A strict-correlation bound on the ground state of five electrons hopping on 9 sites of a square lattice

A finite lattice model has five spin-polarized electrons, at most one per site. The sites are A (2,0), B (0,1), C (1,1), D (2,1), E (1,2), F (2,2), G (3,2), H (2,3), J (3,3):

      A
  B C D
    E F G
      H J

The Coulomb pair energy 100/r is rounded to w = 100, 71, 50, 45, 35, 33, 32, 28 at squared distances r² = 1, 2, 4, 5, 8, 9, 10, 13. An attraction −w to H (−140 on the site itself) gives the rounded site energies v = A −33, B −35, C −45, D −50, E −71, F −100, G −71, H −140, J −100. With n_i counting the particles on site i, the Hamiltonian is Ĥ = T + Σ v_i n_i + W, where W is the total repulsion and T hops with amplitude −t = −5 along the bonds AD, BC, CD, CE, DF, EF, FG, FH, GJ, HJ. E₀ is its lowest eigenvalue.

Bounds are rounded outwards (lower ones down, upper ones up). Gaps come from the printed numbers.

The pair energies are
   B   C   D   E   F   G   H   J
A 45  71 100  45  50  45  33  32
B    100  50  71  45  32  35  28
C        100 100  71  45  45  35
D             71 100  71  50  45
E                100  50  71  45
F                    100 100  71
G                         71 100
H                            100

Upper bounds. Without hopping, the best configuration (list of occupied sites) is ABEHJ, with repulsion 45 + 45 + 33 + 32 + 71 + 35 + 28 + 71 + 45 + 100 = 505 and site energy −379, so E₀ ≤ 126. A trial vector from diagonalizing 126 states gives E₀ ≤ 119.887, with ⟨n⟩ = A 0.99, B 0.99, C 0.01, D 0.02, E 0.69, F 0.28, G 0.05, H 1.00, J 0.97. Gaps are relative to the 6.113 that hopping gains.

Lower bounds. For any potential u, Ĥ = (T + Σ (v_i + u_i) n_i) + (W − Σ u_i n_i). The first part describes free fermions, and is at least the sum of its lowest filled levels, which are rounded down here. The second is classical, and is at least its minimum over the 126 configurations.
1. Take u = 0. The filled levels sum to −141.244 − 101.529 − 100.192 − 71.452 − 69.064 = −483.481. The classical minimum is 493, at ABEGJ. So E₀ ≥ 9.519 (gap 1805%).
2. Take u = −v, which leaves bare hopping. The filled levels sum to −12.751 − 8.221 − 3.893 − 2.167 + 0.000 = −27.032. The classical minimum is 505 − 379 = 126, at ABEHJ. So E₀ ≥ 98.968 (gap 342%).
3. Take the mean field of the trial occupations, Σ_{j≠i} w_ij ⟨n_j⟩, rounded and shifted: u = (0, 13, 182, 165, 103, 181, 150, 87, 58). The filled levels sum to −55.123 − 40.271 − 33.170 − 22.158 + 31.253 = −119.469. The classical minimum is 674 − 687 = −13, at CDEGH. So E₀ ≥ −132.469 (gap 4128%).
4. Maximize over u, which is Kohn–Sham theory with the strictly correlated functional, and round: u = (0, 10, 67, 61, 48, 82, 63, 75, 70). The filled levels sum to −66.244 − 33.596 − 30.413 − 26.991 − 25.389 = −182.633. The classical minimum is 524 − 222 = 302, at ABCHJ (tied with ABDHJ, ABEGH, ABEGJ, ABEHJ, ABFHJ, ACGHJ and BDEHJ). So E₀ ≥ 119.367 (gap 8.5%).

Before u is rounded, mixtures of the free ground states and of the classical minima share one density, A 0.99, B 0.99, C 0.02, D 0.02, E 0.67, F 0.31, G 0.07, H 0.99, J 0.95 (uncertified; rounding makes them total 5.01). The determinant of the filled levels is itself a trial state, with energy at most 120.4. The gap of 0.520 has two sources: the trial vector lies 0.193 above step 4's sum of levels and 0.327 above its classical minimum. Eight of the vector's likeliest configurations are
configuration | repulsion W | Σu | W − Σu above its minimum | probability
ABEHJ | 505 | 203 | 0 | 0.648
ABFHJ | 539 | 237 | 0 | 0.270
ABEGH | 498 | 196 | 0 | 0.028
ABGHJ | 521 | 218 | 1 | 0.016
ABCHJ | 524 | 222 | 0 | 0.0080
BDEHJ | 566 | 264 | 0 | 0.0079
ABDHJ | 518 | 216 | 0 | 0.0061
ACEHJ | 577 | 260 | 15 | 0.0041

Changing the hopping, with u optimized anew and each gap relative to that hopping's gain:
t | E₀ ≥, with u = 0 | E₀ ≥, best u | E₀ ≤ | gap
2 | 10.7 | 124.747 | 124.806 | 4.9%
5 | 9.5 | 119.367 | 119.887 | 8.5%
20 | −27.6 | 66.32 | 72.56 | 12%
50 | −170.3 | −75.72 | −62.60 | 7.0%
200 | −968.2 | −869.88 | −848.85 | 2.2%